Stability against breakup of charges (+3, −3, +1, −1) of masses (1.5, 1.5, 1, 1) in a plane

Four point charges move in a continuous plane, with H = Σ pᵢ²/2mᵢ + Σᵢ<ⱼ qᵢqⱼ/rᵢⱼ and ħ = 1. Particles 1 to 4 have charges +3, −3, +1, −1 and masses 1.5, 1.5, 1, 1. E is the bottom of the spectrum, at zero total momentum. Labels such as 12 name groups of particles. Is there a bound state, and by how much?

All bounds are rounded outwards (lower ones down, upper ones up). Percentages come from the printed numbers and, except the first trial function's, are rounded down.

By the HVZ theorem the continuum starts at the lowest breakup into two fragments. A trial energy proves binding only against lower bounds on those. A fragment with no attraction counts as 0, and a pair with attraction −g/r and ν = 1/mᵢ + 1/mⱼ has −2g²/ν. Triples are bounded below by a verified local energy (Barta) or by their pairs. Upper bounds come from Gaussians or from their own breakups. Rounded outwards:
12: g = 9, ν = 4/3, energy −121.5
14, 23: g = 3, ν = 5/3, energy −10.8
34: g = 1, ν = 2, energy −1
123, 124: [−121.73952, −121.50000], not shown to be below its pair 12
134, 234: [−10.81552, −10.80000], not shown to be below its pair 14

The breakups, up to symmetry, are:
fragments | their charges | energy
12 + 34 | 0, 0 | −122.5
123 + 4 | +1, −1 | [−121.73952, −121.50000]
14 + 23 | +2, −2 | −21.6
134 + 2 | +3, −3 | [−10.81552, −10.80000]
13 + 24 | +4, −4 | 0
The lowest is 12 + 34.

A first trial function is exp(−Σ aᵢⱼrᵢⱼ²), with a₁₂ = 72, a₁₄ = a₂₃ = 0.034, a₃₄ = 0.38 and the rest zero. Its kinetic energy is Σaν ≈ (72 × 4/3 + 2 × 0.034 × 5/3 + 0.38 × 2) ≈ 96.9. Each ⟨1/r⟩ is √(2π/Ω), where Ω is the pair's resistance in a network of conductances aᵢⱼ: Ω₁₂ = 0.01389, Ω₁₃ = Ω₂₄ = 15.34, Ω₁₄ = Ω₂₃ = 15.34, Ω₃₄ = 2.519. The potential energy is −9 × 21.27 + 6 × 0.6400 − 6 × 0.6400 − 1.579 ≈ −193.0. The total, about −96.1, is 22% short of −122.50000.

Sums of such Gaussians, symmetrized and with every aᵢⱼ locally optimized as a random search adds terms, under a growing cap on their widths, give in ball arithmetic the upper bounds U. Margins are relative, and rounded down.
Gaussians | U | margin below −122.50000 | seconds
1 | −96.209 | −21.5% | 0.07
3 | −120.651 | −1.51% | 0.3
8 | −122.326 | −0.143% | 0.9
20 | −122.48721 | −0.0105% | 1.8
60 | −122.49973 | −2.21×10⁻⁴% | 3.6
200 | −122.49992 | −6.54×10⁻⁵% | 9.1

The best U stays 8.0×10⁻⁵ above the fragments' upper bound, with ⟨r₁₃⟩ = 28 in the last trial state. So no binding is found, though these bounds don't exclude it. A separate splitting of H into triples gives E ≥ −123.09, so the binding energy is at most 0.590.